Charge transfer with five strictly correlated electrons on 9 sites of a triangular lattice

A finite lattice model has five electrons, at most one per site. Along two unit vectors at 60°, the sites are A (0,0), B (1,0), C (4,0), D (3,1), E (4,1), F (5,1), G (3,2), H (4,2), J (3,3):

  A B     C
         D E F
          G H
           J

The Coulomb pair energy 60/r is rounded to w = 60, 35, 30, 23, 20, 17, 17, 15, 14, 13, 12, 11, 11 at squared distances r² = 1, 3, 4, 7, 9, 12, 13, 16, 19, 21, 27, 28, 31. For 0 ≤ x ≤ 1 the mean occupations are ρ = A 0.1, B x, C 0.8, D 0.9, E 0.9, F 0.4, G 1 − x, H 0.5, J 0.4. A plan is a mixture of configurations (lists of occupied sites) with these means, and V(x) is the least mean repulsion of any plan.

The pair energies are
   B  C  D  E  F  G  H  J
A 60 15 17 13 11 14 11 12
B    20 23 17 13 17 14 14
C       60 60 35 35 30 23
D          60 30 60 35 30
E             60 60 60 35
F                35 60 30
G                   60 60
H                      60

Lower bounds. For a potential u on the sites, let c be the least of repulsion minus summed u over the 126 configurations. Averaging over a plan gives V(x) ≥ c + Σ u_i ρ_i(x), a line of slope u_B − u_G. Each u below is optimal at the stated x, and a configuration that attains c is in brackets.
1. At x = 0, u = (0, 15, 135, 162, 197, 112, 172, 137, 100) has c = 358 − 641 = −283 (ACEGH) and Σuρ = 756.4 − 157x, so V ≥ 473.4 − 157x.
2. At x = 1, u = (0, 18, 74, 79, 108, 44, 53, 45, 8) has c = 300 − 245 = 55 (ABCEH) and Σuρ = 323.8 − 35x, so V ≥ 378.8 − 35x.
3. Lines 1 and 2 cross at x ≈ 0.78, where u = (0, 18, 129, 157, 176, 99, 151, 125, 88) has c = 361 − 587 = −226 (ACDEH) and Σuρ = 691.2 − 133x, so V ≥ 465.2 − 133x.
4. Lines 1 and 3 cross at x ≈ 0.34, where u = (0, 18, 133, 165, 184, 99, 159, 129, 92) has c = 361 − 611 = −250 (ACDEH) and Σuρ = 720.4 − 141x, so V ≥ 470.4 − 141x.
5. Lines 2 and 3 cross at x ≈ 0.88, where u = (0, 18, 129, 139, 163, 99, 133, 120, 83) has c = 361 − 551 = −190 (ACDEH) and Σuρ = 640.8 − 115x, so V ≥ 450.8 − 115x.
6. Lines 1 and 4 cross at x ≈ 0.19, where u = (0, 15, 130, 162, 192, 107, 167, 137, 100) has c = 358 − 626 = −268 (ACEGH) and Σuρ = 740.9 − 152x, so V ≥ 472.9 − 152x.
7. Lines 3 and 4 cross at x = 0.65, where u = (0, 18, 129, 161, 180, 99, 155, 129, 92) has c = 361 − 599 = −238 (ACDEH) and Σuρ = 706 − 137x, so V ≥ 468 − 137x.
8. Lines 4 and 6 cross at x ≈ 0.23, where u = (0, 15, 130, 162, 184, 99, 159, 129, 92) has c = 361 − 605 = −244 (ACDEH) and Σuρ = 715.3 − 144x, so V ≥ 471.3 − 144x.

Upper bounds. At both ends, and wherever the highest line changes, a plan attains it:
x = 0: 0.5 CDEGH + 0.1 ADEFG + 0.1 CDEGJ + 0.1 CDFGJ + 0.1 CEFGJ + 0.1 DEFGJ costs 0.5·520 + 0.1·360 + 0.1·483 + 0.1·398 + 0.1·433 + 0.1·460 = 473.4.
Lines 1 and 6, x = 0.5/5 = 0.1: 0.4 CDEGH + 0.1 ACEGH + 0.1 BDEFG + 0.1 CDEFJ + 0.1 CDEGJ + 0.1 CDFGJ + 0.1 DEFGJ costs 0.4·520 + 0.1·358 + 0.1·375 + 0.1·423 + 0.1·483 + 0.1·398 + 0.1·460 = 457.7.
Lines 6 and 8, x = 1.6/8 = 0.2: 0.3 CDEGH + 0.2 BDEFG + 0.1 ACEGH + 0.1 CDEFJ + 0.1 CDEGJ + 0.1 CDEHJ + 0.1 CDFGJ costs 0.3·520 + 0.2·375 + 0.1·358 + 0.1·423 + 0.1·483 + 0.1·453 + 0.1·398 = 442.5.
Lines 8 and 4, x = 0.9/3 = 0.3: 0.2 BDEFG + 0.2 CDEGH + 0.1 ACDEH + 0.1 BCEGH + 0.1 CDEFJ + 0.1 CDEGJ + 0.1 CDEHJ + 0.1 CDFGJ costs 0.2·375 + 0.2·520 + 0.1·361 + 0.1·373 + 0.1·423 + 0.1·483 + 0.1·453 + 0.1·398 = 428.1.
Lines 4 and 7, x = 2.4/4 = 0.6: 0.2 BDEFG + 0.2 CDEFJ + 0.1 ACDEH + 0.1 BCDEH + 0.1 BCDEJ + 0.1 BCDGH + 0.1 BCEGH + 0.1 CDEHJ costs 0.2·375 + 0.2·423 + 0.1·361 + 0.1·379 + 0.1·342 + 0.1·354 + 0.1·373 + 0.1·453 = 385.8.
Lines 7 and 3, x = 2.8/4 = 0.7: 0.2 BCDEH + 0.2 CDEFJ + 0.1 ACDEH + 0.1 BCDEJ + 0.1 BCDGH + 0.1 BCEGH + 0.1 BDEFG + 0.1 BDEFJ costs 0.2·379 + 0.2·423 + 0.1·361 + 0.1·342 + 0.1·354 + 0.1·373 + 0.1·375 + 0.1·312 = 372.1.
Lines 3 and 5, x = 14.4/18 = 0.8: 0.3 BCDEH + 0.2 BDEFJ + 0.1 ACDEH + 0.1 BCDEJ + 0.1 BCDFG + 0.1 BCEGH + 0.1 CDEFJ costs 0.3·379 + 0.2·312 + 0.1·361 + 0.1·342 + 0.1·328 + 0.1·373 + 0.1·423 = 358.8.
Lines 5 and 2, x = 72/80 = 0.9: 0.4 BCDEH + 0.2 BDEFJ + 0.1 ACDEH + 0.1 BCDEJ + 0.1 BCDFJ + 0.1 BCEFG costs 0.4·379 + 0.2·312 + 0.1·361 + 0.1·342 + 0.1·278 + 0.1·352 = 347.3.
x = 1: 0.5 BCDEH + 0.1 ABDEF + 0.1 BCDEJ + 0.1 BCDFJ + 0.1 BCEFJ + 0.1 BDEFJ costs 0.5·379 + 0.1·304 + 0.1·342 + 0.1·278 + 0.1·307 + 0.1·312 = 343.8.
Mixing neighbouring plans attains it in between, so V is exact throughout. Its greatest sag below its end-to-end chord is 10.92, and relative to that the largest gap was 95% with 2 lines, 23% with 3, 13% with 4, 4.0% with 5 and 2.0% with 6 or 7.

At a kink two potentials are optimal, so their difference stops a combination of counts n from fluctuating:
x | slope | in every optimal plan
0.1 | −157 → −152 | n(CEFG) = 3
0.2 | −152 → −144 | n(ABCD) = 2
0.3 | −144 → −141 | n(BCD) = 2
0.6 | −141 → −137 | n(CDEG) = 3
0.7 | −137 → −133 | n(ABCF) = 2
0.8 | −133 → −115 | 18n(DG) + 13n(E) + 5n(HJ) = 36, and also n(DEG) = 2
0.9 | −115 → −35 | 11n(AB) − n(D) − 4n(HJ) − 5n(G) = 6, and also n(AB) = 1
For any bias b between −115 and −35, V(x) − bx is least at x = 0.9.